Boundary terms in a cluster bound for the ionic Hubbard model on a chain with triangles, pentagons and four sites per cell at n = 5/4

Spin-½ electrons move on an infinite one-dimensional lattice with sites A, B, C and D in each cell. Each cell's bonds, with the far end's cell offset in brackets, are of four types:
  α: A–B, A–D, A–B(1), A–D(1)
  β: B–C, C–D
  γ: B–D
  δ: C–C(1)
Each site has four bonds.

  H = −Σ_bonds t T_ij + Σ_sites [U d_i + ε n_i],

with T_ij = Σ_σ (c†_iσ c_jσ + h.c.), n_i = n_i↑ + n_i↓ and d_i = n_i↑ n_i↓. Here t = 1 and U = 5; ε = −1 on A; ε = 1 on B, C and D. There are n = 5/4 electrons per site, or 5 per cell, and e is the ground-state energy per site.

Take the cluster A0 B0 C0 D0 C1, with sites numbered 1 to 5 in that order. Sites are named by position, so B1 is site B of cell 1. Which equalities between the means of equivalent operators raise its lower bound on e most, starting from equal weights?

Bounds are rounded outwards (lower ones down, upper ones up). Gaps and percentages come from the printed numbers.

Averaging a ground state over the lattice's symmetries keeps its energy and gives equivalent terms equal means. The equivalent sites are B ~ D. So if a cluster operator h has the same total coefficient, for each type of term, as one cell of H − μ Σ n_i, then 4e − 5μ = ⟨h⟩, which is at least the lowest level λ of h over all sectors of particle number and Sᶻ. Each bound has its own best μ, and a cluster's means refer to a mixture of the lowest states of h with the right density. The cluster has the bonds α 12 14, β 23 34, γ 24, δ 35. Equal weights give
  h = −2(T_12 + T_14) − (T_23 + T_24 + T_34 + T_35) + 5(d_1 + d_2 + d_4) + 2.5(d_3 + d_5) − n_1 + (n_2 + n_4) + 0.5(n_3 + n_5) − μ[(n_1 + n_2 + n_4) + 0.5(n_3 + n_5)],
and e ≥ 0.4517 at μ ≈ 5.87. The largest sector has 100 states. Some of the means that should agree are (uncertified)
  d_3 0.239, d_5 0.221;
  n_3 1.124, n_5 1.163.

Upper bounds come from trial states. Uncorrelated sites, filled at random so as to minimize just the on-site terms, have energy 1.5. A Hartree–Fock state in a doubled cell (local spins up to 0.37, hardly any net spin) gives e ≤ 0.8357. Matrix-product states of bond dimension 16, 40 and 100 give e ≤ 0.7579, 0.7450 and 0.7424. A gap is the distance from a lower bound to 0.7424, relative to the energy 1.5 − 0.7424 = 0.7576 gained over the uncorrelated sites.

If operators F and G are equivalent in the lattice, a multiple of F − G may be added to h, and the best one forces ⟨F⟩ = ⟨G⟩. Below, operators are averaged over the permutations generated by (2 4). We write S_i for the spin at i, X_ij = Σ_σ (c†_iσ c_jσ + h.c.) n_i,−σ and Y_ij = Σ_σ (c†_iσ c_jσ + h.c.)(n_i,−σ − n_j,−σ)². For the five types of operator whose means disagree most, among simple ones on up to three orbitals, imposing just the most violated relation gives
  n_3 T_15 − n_5 T_13, with mean 0.965: e ≥ 0.4813;
  T_15 − T_13, with mean 0.693: e ≥ 0.4818;
  X_15 − X_13, with mean 0.521: e ≥ 0.4732;
  Y_15 − Y_13, with mean 0.406: e ≥ 0.4938;
  X_51 − X_31, with mean 0.356: e ≥ 0.4681.
Each step below makes such trials and keeps the best, reoptimizing all coefficients. An arrow is a translation, and ~ another symmetry.
step | F | G | their sites | ⟨F⟩, ⟨G⟩ before | both after | lower bound | its rise as a share of the starting gap
1 | Y_15 | Y_13 | A0 C1 ~ A0 C0 | 0.061, −0.345 | −0.086 | 0.4938 | 14%
2 | X_13 | X_15 | A0 C0 ~ A0 C1 | −0.132, −0.234 | −0.176 | 0.4970 | 1.1%
3 | n_3 S_1·S_5 | n_5 S_1·S_3 | C0 A0 C1 ~ C1 A0 C0 | 0.030, −0.026 | 0.004 | 0.5002 | 1.1%
4 | T_15 | T_13 | A0 C1 ~ A0 C0 | −0.147, −0.197 | −0.176 | 0.5038 | 1.2%
5 | n_5 d_3 | n_3 d_5 | C1 C0 ~ C0 C1 | 0.096, 0.062 | 0.085 | 0.5054 | 0.6%
6 | n_5 | n_3 | C1 → C0 | 1.096, 1.038 | 1.061 | 0.5063 | 0.3%
7 | n_3 T_15 | n_5 T_13 | C0 A0 C1 ~ C1 A0 C0 | −0.128, −0.140 | −0.134 | 0.5066 | 0.1%
8 | X_31 | X_51 | C0 A0 ~ C1 A0 | −0.076, −0.081 | −0.079 | 0.5073 | 0.2%

At step 3 the largest mismatch, 0.074 between X_53 and X_35, would have gained 0.0005, against 0.0032 for the one kept. Steps 1, 2, 3, 4, 5, 7 and 8 bring in operators that h did not contain. Rounded to three decimals, the final certificate, at μ = 5.585, adds to h
  −0.711(Y_15 − Y_13) + 1.167(X_13 − X_15) + 0.771(n_3 S_1·S_5 − n_5 S_1·S_3) + 1.519(T_15 − T_13) + 0.526(n_5 d_3 − n_3 d_5) + 0.052(n_5 − n_3) + 0.451(n_3 T_15 − n_5 T_13) + 1.118(X_31 − X_51).
With 0, 1, 2, … electrons the lowest levels are about 0.00, −9.65, −17.31, −20.95, −23.75, −25.83, −25.895, −25.896, −24.97, −23.19, −20.68. The proved minimum gives e ≥ [−25.8957 + 5.585 × 5]/4 ≥ 0.5073.

Optimizing the weights of H's terms imposes 2 relations and gives 0.4599. Whole families, with P_ij = c†_i↑ c†_i↓ c_j↓ c_j↑ + h.c., S_ij = ½ c†_i σ c_j + h.c. (σ being the Pauli matrices) and R_kij = c†_k↑ c†_k↓ (c_i↓ c_j↑ + c_j↓ c_i↑) + h.c., add to that:
family | more relations | lower bound | share of that gap closed
+ Y_ij | 1 | 0.4954 | 13%
+ T_ij | 1 | 0.4883 | 10%
+ n_k T_ij | 1 | 0.4879 | 10%
+ P_ij | 1 | 0.4863 | 9.3%
+ X_ij | 3 | 0.4837 | 8.4%
+ S_i·S_j | 1 | 0.4837 | 8.4%
+ n_k S_i·S_j | 1 | 0.4827 | 8.1%
+ d_k T_ij | 1 | 0.4809 | 7.4%
+ R_kij | 1 | 0.4792 | 6.8%
+ S_k·S_ij | 1 | 0.4762 | 5.8%
+ d_k S_i·S_j | 1 | 0.4630 | 1.1%
+ n_i d_j | 3 | 0.4628 | 1.0%
+ n_i n_j | 1 | 0.4602 | 0.1%
+ d_i d_j | 1 | 0.4601 | 0.1%
+ the families on up to two orbitals together | 12 | 0.5072 | 17%
+ the families on up to three orbitals together | 18 | 0.5074 | 17%
The first eight families' largest mismatches at the optimized weights are Y_15 0.061 against Y_13 −0.308; T_15 0.051 against T_13 −0.617; n_3 T_15 0.207 against n_5 T_13 −0.730; P_13 0.025 against P_15 −0.019; X_15 0.003 against X_13 −0.492; S_1·S_5 0.050 against S_1·S_3 −0.087; n_3 S_1·S_5 0.055 against n_5 S_1·S_3 −0.100; d_3 T_15 0.109 against d_5 T_13 −0.145.
The last row took 0.1 s from a warm start, and the eight chosen relations reach 99.8% of its gain over their starting point.

The gap 0.2350 of the best bound splits among the terms of H by the difference of their uncertified means:
term | coefficient per site | mean in the bound | in the best trial state | part of the gap
d_i on A | 1.25 | 0.5878 | 0.6062 | 0.023
n_i on A | −0.25 | 1.5878 | 1.5904 | −0.001
d_i on B and D | 2.5 | 0.1985 | 0.1758 | −0.057
n_i on B and D | 0.5 | 1.1779 | 1.1287 | −0.025
d_i on C | 1.25 | 0.1761 | 0.2359 | 0.075
n_i on C | 0.25 | 1.0565 | 1.1523 | 0.024
T_ij on α bonds | −1 | 0.6682 | 0.5743 | 0.094
T_ij on β bonds | −0.5 | 0.4875 | 0.7459 | −0.129
T_ij on γ bonds | −0.25 | 0.3557 | 0.2574 | 0.025
T_ij on δ bonds | −0.25 | 1.5956 | 0.7725 | 0.206

Result: 0.5074 ≤ e ≤ 0.7424, a gap of 31%. The lower bound comes from adding the families on up to three orbitals together, by a separate certificate that is not shown. The best mean-field energy found, 0.8357, is too high by 0.0933 to 0.3283.